The hyperfine ground state of a quantum dot with 67 nuclei

A spin 1/2, S₁, has H = Σ A S₁·I (model values, MHz) with 1 × ¹¹⁵In (I = 9/2, A = 60), 4 × ¹¹⁵In (I = 9/2, A = 50), 6 × ⁷¹Ga (I = 3/2, A = 40), 6 × ²⁷Al (I = 5/2, A = 20) and 50 × ¹¹⁵In (I = 9/2, A = 3). Bound the lowest energy E₀.

Bounds are rounded outwards (lower ones down, upper ones up), term by term in the sums for δ. Errors come from the printed bounds.

E₀ is at least the sum of the minima of H's parts, and for spins a ≤ b a dot product lies between −a(b+1) and ab. Nucleus by nucleus, E₀ ≥ −60×(1/2)×(9/2 + 1) − 4×50×(1/2)×(9/2 + 1) − 6×40×(1/2)×(3/2 + 1) − 6×20×(1/2)×(5/2 + 1) − 50×3×(1/2)×(9/2 + 1) = −1637.5.

Call the groups' total spins S₂ to S₆. A star of bonds has no sign problem, so by Perron–Frobenius the ground state has each at its largest size, K = 9/2 for S₂, 4×9/2 = 18 for S₃, 6×3/2 = 9 for S₄, 6×5/2 = 15 for S₅ and 50×9/2 = 225 for S₆. Lieb–Mattis gives its total spin, S = |9/2 + 18 + 9 + 15 + 225 − 1/2| = 271. The collinear state gives E₀ ≤ −(1/2)×(60×9/2 + 50×18 + 40×9 + 20×15 + 3×225) = −1252.5, and group by group E₀ ≥ −60×(1/2)×(9/2 + 1) − 50×(1/2)×(18 + 1) − 40×(1/2)×(9 + 1) − 20×(1/2)×(15 + 1) − 3×(1/2)×(225 + 1) = −1339.

Slice the couplings into nested layers, each with one coupling to a sum of spins S(…):
  10 S₁·S₂ ≥ −10×(1/2)×(9/2 + 1) = −27.5
  10 S₁·S(2,3) ≥ −10×(1/2)×(45/2 + 1) = −117.5
  20 S₁·S(2,3,4) ≥ −20×(1/2)×(63/2 + 1) = −325
  17 S₁·S(2,3,4,5) ≥ −17×(1/2)×(93/2 + 1) = −403.75
  3 S₁·S(2…6) ≥ −3×(1/2)×(543/2 + 1) = −408.75
So E₀ ≥ −1282.5.

For spin 1/2 and A > 0 the ground state has every group up and the central spin down, mixed with single flip-flops. Its energy is −ΣAK/2 − δ, where the secular equation reads δ = Σ A²K/(2ΣAK + 2δ − A). Here 2ΣAK = 5010 and A²K = 60²×9/2 = 16200, 50²×18 = 45000, 40²×9 = 14400, 20²×15 = 6000, 3²×225 = 2025. The right side falls with δ, so upper and lower bounds alternate, starting from half the largest A:
  δ ≤ 30 gives δ ≥ 16200/5010 + 45000/5020 + 14400/5030 + 6000/5050 + 2025/5067 ≥ 3.23 + 8.96 + 2.86 + 1.18 + 0.39 = 16.62
  δ ≥ 16.62 gives δ ≤ 16200/4983.24 + 45000/4993.24 + 14400/5003.24 + 6000/5023.24 + 2025/5040.24 ≤ 3.26 + 9.02 + 2.88 + 1.2 + 0.41 = 16.77
So E₀ ≥ −(5010/4 + 16.77) = −1269.27, and E₀ ≤ −1269.12.

From above, couple spins of sizes a and b to c (a ⊗ b → c), step by step. In a coupled state Sᵢ acts as gᵢS(X) (projection theorem), with g = 1 at first. Joining X to Y adds the energy G times the product S(X)·S(Y), where G = Σ A gᵢgⱼ over the bonds between them:
  Align S(2,3,4,5) to 93/2: g = 3/31 for spin 9/2, 6/31 for spin 9, 10/31 for spin 15 and 12/31 for spin 18.
  S₁ with S(2,3,4,5), 1/2 ⊗ 93/2 → 46: product (2162 − 0.75 − 2208.75)/2 = −23.75, G = 60×(3/31) + 50×(12/31) + 40×(6/31) + 20×(10/31) = 1220/31, energy −28975/31; g scales by (0.75 − 23.75)/2162 = −1/94 and 95/94.
  S(1…5) with S₆, 46 ⊗ 225 → 271: product (73712 − 2162 − 50850)/2 = 10350, G = 3×(−1/94) = −3/94, energy −15525/47.
So E₀ ≤ −28975/31 − 15525/47 < −1264.9, with S = 271.

Diagonalizing 6 states certifies −1269.237 ≤ E₀ ≤ −1269.236 MHz. Measured from the upper end, and relative to the 16.736 that it gains below the collinear state, the errors are 2200% for nuclei, 417% for groups, 79% for layers, 0.20% for δ's lower bound on E₀ and 26% for the coupled state. At total Sᶻ = 271, ⟨Sᶻ⟩ ≈ −0.493 for S₁, 4.499 for S₂, 17.996 for S₃, 8.999 for S₄, 15.000 for S₅ and 225.000 for S₆, which add up to it apart from rounding.